Free energy of the spin-½ transverse-field Ising ferromagnet on the bilayer square lattice at T = 3

The infinite bilayer square lattice has sites A and B in each cell (x,y). The bonds are A–A(1,0), A–A(0,1), A–B, B–B(1,0), B–B(0,1) and their translates, where a bare letter means cell 0. Each site has Pauli matrices X, Y, Z, and H is the sum of −XᵢXⱼ over bonds and −Zᵢ over sites. Bound f = −T ln tr e^(−H/T) per site.

Bounds are rounded outwards (lower ones down, upper ones up). Gaps and their scale Δ come from the printed numbers, and Δ is rounded up.

Cover the lattice with copies of a tile of N sites. The product of their Gibbs states gives Nf ≤ −T ln tr e^(−H_tile/T) + ⟨cut bonds⟩ (Gibbs–Bogoliubov). For a lower bound, put bonds related by H's symmetries in one class, and divide each coupling in the tile by the share of its class that the tiles keep. H is then the mean of that tiling's symmetric images, and as f is concave in H, Nf is at least the scaled tile's free energy.

The tile 1 = A, 2 = B has these levels.
even number of ↓: on ↑↑, ↓↓, [−2, −1; −1, 2] gives −√5, √5
odd number of ↓: on ↑↓, ↓↑, [0, −1; −1, 0] gives −1, 1
The trace is e^(0.74536) + e^(1/3) + e^(−1/3) + e^(−0.7454) ≈ 4.6939, and the cut bonds average zero, so f ≤ −2.3193. It lacks a class of bond, and so gives no lower bound.

The tile 1 = A(0,−1), 2 = B(0,−1), 3 = A, 4 = B, repeated by (1,0) and (0,2), has these levels.
even number of ↓: the characteristic polynomial has the factor E⁴ − 32E² + 128, and the levels are −5.226, −2.165, 0 (×4), 2.165, 5.226
odd number of ↓: −2 − 2√2, −2 (×2), 2 − 2√2, −2 + 2√2, 2 (×2), 2 + 2√2
With them unrounded, the trace is e^(1.74) + e^(1.61) + e^(0.72) + 2e^(2/3) + e^(0.28) + … ≈ 24.627, so f ≤ −2.4028. Scaling 1–3, 2–4 by 4 makes the trace e^(3.48) + e^(3.46) + e^(2.20) + e^(2.19) + e^(0.20) + … ≈ 90.61, so f ≥ −3.3800.

These are the bounds from the most compact tiles found, with times that leave out that search.
N | bonds kept | f ≥ | f ≤ | time
2 | 1 of 5 | – | −2.3193 | <0.01 s
4 | 4 of 10 | −3.3800 | −2.4028 | 0.01 s
6 | 7 of 15 | −3.2079 | −2.4312 | 0.02 s
8 | 12 of 20 | −3.0661 | −2.4986 | 0.05 s

Now order the sites by y, then x, then letter. Give each a shield, a few earlier sites, and let h be its bonds to earlier sites plus its field. By strong subadditivity, f is at least the mean over sites of ⟨h⟩ − T[S(site and shield) − S(shield)]. Each term alone is at least −T ln λmax(R), where R is e^(−h/T) traced over the site.
A has the earlier neighbours A(−1,0), A(0,−1), and R has eigenvalues 2.112 (×2), 2.582 (×2). Its shield then grows by B(−1,0), A(1,−1), B(0,−1).
B has the earlier neighbours A, B(−1,0), B(0,−1), and R has eigenvalues 2.226 (×6), 3.218 (×2). Its shield then grows by B(1,−1), B(2,−1).
So −(3/2) ln(2.582 × 3.218) gives f ≥ −3.18. The Markov entropy decomposition instead minimizes that mean over density matrices that agree wherever their images under H's symmetries overlap, with shields grown to k sites. Its gap to the best tiling's f ≤ −2.4986 is given relative to Δ = 0.773, the most that the best lower bound lets f lie below −T ln 2.
k | unknown averages | f ≥ | gap/Δ | time
2 | 45 | −3.1145 | 80% | 0.2 s
3 | 83 | −2.9618 | 60% | 0.2 s
4 | 366 | −2.8750 | 49% | 2 s
5 | 1574 | −2.8521 | 46% | 21 s

These are some uncertified averages in the density matrices that attain those bounds, with a dash where none of them holds the sites.
average | k = 2 | k = 3 | k = 5
⟨XX⟩ on A, A(1,0) | 0.653 | 0.622 | 0.627
⟨XX⟩ on A, B | 0.653 | 0.543 | 0.607
⟨Z⟩ on A | 0.192 | 0.213 | 0.218
⟨XX⟩ on A, B(−1,0) | 0.962 | 0.470 | 0.625
⟨XX⟩ on A(−1,0), A(0,−1) | 0.963 | 0.953 | 0.603
⟨XX⟩ on A(0,−1), B(−1,0) | – | 0.554 | 0.940

With translations as the only lattice symmetry, k = 3 gives −2.9927. For comparison, the high-temperature series −T ln 2 − (7/4)T⁻¹ − (7/8)T⁻³ is no bound. It is set beside the bounds on f here.
T | k = 3 ≥ | tiles ≤ | series
12 | −8.546 | −8.421 | −8.464
6 | −4.610 | −4.367 | −4.455
3 | −2.962 | −2.498 | −2.695
3/2 | −2.613 | −1.851 | −2.466
3/4 | −2.601 | −1.734 | −4.927